A one-dimensional complex A₂B₂ with contact forces

The real line holds two bosons A of mass 1 and charge −1 and two bosons B of mass 1 and charge 1. H = Σpᵢ²/2mᵢ + Σgᵢⱼδ(xᵢ − xⱼ) over six pairs (ħ = 1), with the charges' products g(AA) = 1, g(AB) = −1 and g(BB) = 1. Is A₂B₂ stable, and where is the bottom E of its spectrum?

Decimal bounds, including those on the margin of stability, are rounded outwards (lower ones down, upper ones up). Percentages come from the printed bounds.

A pair of reduced mass μ has the cusp exp(−κ|x|), with κ = −μg: κ(AA) = −1 × 1/2 = −1/2, κ(AB) = 1 × 1/2 = 1/2 and κ(BB) = −1 × 1/2 = −1/2. So AB is bound at −½ × 1/2 × 1 = −1/4.

Hall–Post: the internal kinetic energy is the sum of the pairs' relative ones with weights (mᵢ + mⱼ)/4, and each weight divides that pair's energy. Dropping the AA and BB repulsion leaves E ≥ −4 × (1/4)/(1/2) = −2.

Barta: E is at least the least Hψ/ψ of any positive ψ. The product ψ of the six cusps cancels every δ, and decays in each gap at the rate a = Σκ of the pairs spanning it. With vᵢ = −∂ᵢ ln ψ/mᵢ, the four orderings up to reflection have
ordering | a | v | Hψ/ψ = −Σ½mv²
AABB | 1/2, 2, 1/2 | −1/2, −3/2, 3/2, 1/2 | −1/8 − 9/8 − 9/8 − 1/8 = −5/2
ABAB | 1/2, 0, 1/2 | −1/2, 1/2, −1/2, 1/2 | −1/8 − 1/8 − 1/8 − 1/8 = −1/2
ABBA | 1/2, 0, 1/2 | −1/2, 1/2, −1/2, 1/2 | −1/8 − 1/8 − 1/8 − 1/8 = −1/2
BAAB | 1/2, 0, 1/2 | −1/2, 1/2, −1/2, 1/2 | −1/8 − 1/8 − 1/8 − 1/8 = −1/2
The least value, in AABB, proves E ≥ −5/2 = −2.5000. The rate between AB and AB is 0, so ψ is not normalizable and is no trial state.

The v need not be a gradient. Squaring ∂ᵢ + mᵢvᵢ proves E ≥ −max Σ½mv² whenever the separation speeds of two neighbours, before and after their exchange, add up to at least −2g: −2 for AA, 2 for AB and −2 for BB. The optimum rounds to this, with v reversed and negated in mirror images.
ordering | v | Σ½mv²
AABB | 0, −0.89, 0.88, −0.01 | 0.7833
ABAB | −0.88, −0.11, 0.12, 0.89 | 0.7965
ABBA | −0.73, 0.5, −0.5, 0.73 | 0.7829
BAAB | −0.73, 0.5, −0.5, 0.73 | 0.7829
In AABB, for instance, AA has 2 × (−0.89) = −1.78, AB has 1.77 + 0.23 = 2 with ABAB and BB has 2 × (−0.89) = −1.78. Hence E ≥ −0.7965.

For an upper bound, let the rate in a gap depend freely on the two groups that it separates: a = 0.66 for A–AB₂, 0.66 for B–A₂B, 1.7 for A₂–B₂ and 0.41 for AB–AB.
ordering | probability | v | Σ½mv² | contacts Σga
AABB | 0.1076 | −0.66, −1.04, 1.04, 0.66 | 1.517 | 0.66 − 1.7 + 0.66 = −0.38
ABAB | 0.4462 | −0.66, 0.25, −0.25, 0.66 | 0.4981 | −0.66 − 0.41 − 0.66 = −1.73
ABBA | 0.2231 | −0.66, 0.25, −0.25, 0.66 | 0.4981 | −0.66 + 0.41 − 0.66 = −0.91
BAAB | 0.2231 | −0.66, 0.25, −0.25, 0.66 | 0.4981 | −0.66 + 0.41 − 0.66 = −0.91
The unrounded entries give E ≤ −0.6110, and sums of 3, 8 and 24 such functions, with identical particles told apart and then symmetrized, give −0.6216, −0.6388 and −0.6452 (1.3 s).

Against E ≤ −0.6452, relative gaps are 210% for Hall–Post, 287% for Barta and 22% for the unrounded v, whose bound is −0.7871 (10 ms). Dropping the AA repulsion lowers that to −0.982. Dropping the BB repulsion lowers that to −0.982. Uncertified, the optimum's multipliers (and the trial state) give probability 0.301 (0.455) to ABAB, 0.181 (0.193) to BAAB and 0.181 (0.192) to ABBA, the trial state's three likeliest orderings, while ⟨δ⟩ is 0.04 (0.15) for AA, 0.41 (0.40) for AB and 0.04 (0.15) for BB.

The same bound on the fragments gives thresholds of −1/2 for AB + AB, at least −0.4445 for A + AB₂, at least −0.4445 for B + A₂B and 0 for A₂ + B₂. So A₂B₂ is stable, by at least 0.1452 and at most 0.2871, against AB + AB.